Frustrating spins 1/2 on a pentagonal bipyramid

All 7 sites have spin s = 1/2. H = Σ J Sᵢ·Sⱼ over 15 bonds:
J = 2 on 1–6, 1–7, 2–6, 2–7, 3–6, 3–7, 4–6, 4–7, 5–6, 5–7
J = −1 on 4–5
J = x on 1–2, 1–5, 2–3, 3–4
As x rises from 0, bound the first point x* at which the ground state's total spin changes.

Bounds are rounded outwards (lower ones down, upper ones up), and the intercepts and slopes of the states' lines are rounded up. Percentages come from the printed bounds.

Write H = A + xB. For x ≤ 0, Lieb–Mattis applies to the sublattices {1…5} and {6,7}, of spins 5×1/2 = 5/2 and 2×1/2 = 1, so S = 3/2. Let E be the lowest energy with S = 3/2, and F that of the other 3 sectors. Certified diagonalization (<0.1 s) gives, at x = 0:
S | multiplets | energy ≥ | slope ⟨B⟩ ≤
1/2 | 14 | −5.251 | −0.809
3/2 | 14 | −7.251 | 1.001
5/2 | 6 | −2.251 | 1.001
7/2 | 1 | 4.749 | 1.001

Split B into solvable pieces, with S(…) summing spins:
  S₁·S(2,5) ≥ −(1/2)×(1 + 1) = −1; likewise S₃·S(2,4)
So B ≥ −2×1 = −2. By Weyl, F ≥ −5.251 − 2x while E's state at x = 0 gives E ≤ −7.249 + 1.001x, so x* ≥ 1.998/3.001 ≥ 0.665.

E and F are concave, so they lie above their chords and below their states' lines ⟨A⟩ + x⟨B⟩. The spin holds while one of E's lines is under F's chords, and has changed once one of F's lines is under E's chords. A coarse scan first finds the spin changed at x = 1.5, so start there.
x = 1.5: E ≥ −5.751 with line −7.249 + 1.001x, and F ≥ −6.464 (S = 1/2) with line −5.249 − 0.809x.
  −7.249 + 1.001x minus F's chord is −1.998 at 0 and 0.7165 at 1.5, so x* ≥ 1.5×1.998/2.7145 ≥ 1.1040.
  S = 1/2's line from x = 0, −5.249 − 0.809x, minus E's chord is 2.002 at 0 and −0.7115 at 1.5, so x* ≤ 1.5×2.002/2.7135 ≤ 1.1067.

So 1.1040 ≤ x* ≤ 1.1067. The width is 0.24% of the lower end, and Weyl's bound reached 60% of that end. To first order in x, S = 1/2 would cross at (−5.251 + 7.251)/(1.001 + 0.809) ≈ 1.10. Classical spins start to cant near 1.11. Further diagonalization finds a ground state with S = 1/2 at x = 1.11, 1.5, 2, 3, 5 and 10.